Pairing of 9 active nucleons in orbits of a spherical Nilsson potential: quasi-spin bounds

Above a frozen core, the model keeps six levels (1f5/2, 2p3/2, 2p1/2, 0j15/2, 0i11/2, 1g9/2) at ε = 0, 0.5, 1.9, 2.4, 2.8, 3.9 MeV, with room for 3, 2, 1, 8, 6, 5 time-reversed pairs. Of the 9 nucleons, one in 1g9/2 stays unpaired (seniority 1), and its fixed energy 3.9 is left out. With p_j pairs in level j, and S₊ = Σ S_j₊ creating a pair in any state,
H = p₂ + 3.8 p₃ + 4.8 p₄ + 5.6 p₅ + 7.8 p₆ − G S₊S₋, G = 0.08 MeV.
Bound the lowest energy E in this sector.

Bounds are rounded outwards (lower ones down, upper ones up), and the terms that go into them to the safe side. Gaps come from the printed numbers, unless stated otherwise.

Blocking leaves Ω = 3, 2, 1, 8, 6, 4 places for 4 pairs. The levels are quasi-spins 3/2, 1, 1/2, 4, 3, 2, with S_j₊S_j₋ = p_j(Ω_j − p_j + 1). The Fermi sea p = (3, 1, 0, 0, 0, 0) gives E ≤ 1 − 0.08·(3·1 + 1·2) = 0.6. The total quasi-spin is ≤ 12, so its Casimir gives S₊S₋ ≤ 4·21 = 84 and E ≥ 1 − 0.08·84 = −5.72. The state φ that attains 84 fills each level to 1/6, and has energy (1/6)·109 − 6.72 ≤ 11.4467.

Two-level pieces. Write H as a sum of five pieces, each with one step of the spectrum and a share of G, so that E is at least the sum of their minima. With q pairs above level k, a piece is tridiagonal in q, for two quasi-spins that Perron–Frobenius makes maximal.
k | piece | quasi-spins | q | lowest ≥
1 | 1 q − 0.0012 S₊S₋ | 3/2, 21/2 | 1 to 4 | 0.97102
2 | 2.8 q − 0.06184 S₊S₋ | 5/2, 19/2 | 0 to 4 | −0.86382
3 | 1 q − 0.0168 S₊S₋ | 3, 9 | 0 to 4 | −0.28788
4 | 0.8 q − 0.00008 S₊S₋ | 7, 5 | 0 to 4 | −0.00353
5 | 2.2 q − 0.00008 S₊S₋ | 10, 2 | 0 to 4 | −0.00545
Piece 1 has diagonal (0.9712, 1.9472, 2.928, 3.9136) and off-diagonal −0.0012·(√120, √228, √216). Shifted by −0.97102, its pivots are 0.000180, 0.0162, 1.94, 2.9 > 0.
Piece 2 has diagonal (−0.49472, 1.06848, 2.87904, 4.93696, 7.24224) and off-diagonal −0.06184·(√152, 18, √408, √320). Shifted by 0.86382, its pivots are 0.369, 0.357, 0.277, 0.159, 0.42 > 0.
Piece 3 has diagonal (−0.2016, 0.496, 1.2608, 2.0928, 2.992) and off-diagonal −0.0168·(√216, √408, √480, √360). Shifted by 0.28788, its pivots are 0.0863, 0.0773, 0.0590, 0.0826, 2.1 > 0.
Summing all five, E ≥ −0.1897.

Cauchy–Schwarz. With weights w = 0.389, 0.301, 0.024, 0.148, 0.094, 0.044 of sum 1, S₊S₋ ≤ Σ S_j₊S_j₋/w_j, so H ≥ Σ f_j(p_j) with convex f_j:
f₁ = −(0.08/0.389) p(4 − p), increments −0.6170, −0.2057, 0.2057
f₂ = p − (0.08/0.301) p(3 − p), increments 0.4684, 1.0000
f₃ = 3.8 p − (0.08/0.024) p(2 − p), increments 0.4667
f₄ = 4.8 p − (0.08/0.148) p(9 − p), increments 0.4757, 1.5568, 2.6378, 3.7189, 4.8000, 5.8811, 6.9622, 8.0432
f₅ = 5.6 p − (0.08/0.094) p(7 − p), increments 0.4936, 2.1957, 3.8979, 5.6000, 7.3021, 9.0043
f₆ = 7.8 p − (0.08/0.044) p(5 − p), increments 0.5273, 4.1636, 7.8000, 11.4364
The 4 smallest increments end at 0.4667 (next: 0.4684) and give p = (3, 0, 1, 0, 0, 0), so E ≥ −0.61697 + 0 + 0.46666 + 0 + 0 + 0 ≥ −0.1504.

Barta. No off-diagonal element of H is positive, so E is at least the least local energy Hψ/ψ of any ψ > 0. With the amplitude Π x_j^p_j on each placement of the 4 pairs, Hψ/ψ = Σ 2ε_j p_j − G[4 + (Σ p_j/x_j)(Σ (Ω_j − p_j) x_j)]. For x = 1, 0.459, 0.105, 0.0845, 0.073, 0.0531, the five lowest of the 98 fillings p and the highest are
(3, 1, 0, 0, 0, 0): 1 − 0.08·(4 + 5.17865·1.8904) ≥ −0.1032
(0, 0, 0, 4, 0, 0): 19.2 − 0.08·(4 + 47.33728·5.0114) ≥ −0.0981
(0, 0, 1, 3, 0, 0): 18.2 − 0.08·(4 + 45.02677·4.9909) ≥ −0.0980
(0, 0, 0, 3, 1, 0): 20 − 0.08·(4 + 49.20159·5.0229) ≥ −0.0908
(0, 0, 0, 0, 4, 0): 22.4 − 0.08·(4 + 54.79453·5.0574) ≥ −0.0895
(2, 0, 0, 0, 0, 2): 15.6 − 0.08·(4 + 39.66479·3.2432) ≥ 4.9887
So E ≥ −0.1032.

Pair vibrations (RPA). Close the lowest two levels, with five pairs and energy 2. Let b = S_j₋/√Ω_j above and S_j₊/√Ω_j below. Then b†b is at most the number of excitations and [b, b†] ≤ 1, so Bogoliubov's sum of squares for true bosons, if stable, still bounds H from below. The modes solve
3/z + 2/(z − 1) + 1/(3.8 − z) + 8/(4.8 − z) + 6/(5.6 − z) + 4/(7.8 − z) = 1/0.08.
At z = 1.36211 the left side is at most 2.202466 + 5.523184 + 0.410191 + 2.327009 + 1.415799 + 0.621322 < 1/0.08, so this chemical potential is stable, and the roots below that are ≤ 0.26074 and 1.36211. Their shifts from the closed levels give the zero-point energy, and the missing pair counts at the chemical potential, so E ≥ 2 − 1.36211 − (0.26074 − 0) − (1.36211 − 1) ≥ 0.0150.

The projected BCS state (S₁₊ + 0.3 S₂₊ + 0.034 S₃₊ + 0.026 S₄₊ + 0.021 S₅₊ + 0.015 S₆₊)⁴|blocked⟩/4! has a squared norm of about 0.220, the t⁴ coefficient of (1 + t)³ (1 + 0.09 t)² (1 + 0.001156 t) (1 + 0.000676 t)⁸ (1 + 0.000441 t)⁶ (1 + 0.000225 t)⁴. It has ⟨p⟩ ≈ 2.86, 1.06, 0.00838, 0.0392, 0.0192, 0.00654 and, from unrounded values, Σ 2ε_j⟨p_j⟩ ≤ 1.44352 and ⟨S₊S₋⟩ ≥ 13.511737, so E ≤ 1.44352 − 0.08·13.511737 ≤ 0.36259. Barta's least and greatest local energies Hψ/ψ for a converged ψ > 0 (98 components, 20 ms) give 0.33303 ≤ E ≤ 0.33304, with ⟨p⟩ ≈ 2.88, 1.04, 0.00824, 0.0385, 0.0205, 0.00662. That upper bound is a gain of 0.26696 MeV on the sea, of which this projected state misses 11%.

The column G = 0.08 gives the gap from each lower bound above to 0.33304, as a share of that gain. The other two use their own gains, and retuned, unrounded bounds.
method | G = 0.02 | G = 0.08 | G = 0.32 | time
Casimir | 13929% | 2267% | 128% | <1 ms
two-level pieces | 658% | 196% | 12% | 0.2 s
Cauchy–Schwarz | 934% | 181% | 37% | 80 ms
Barta | 372% | 163% | 5.9% | 90 ms
bosons | 31% | 119% | 41% | 0.2 s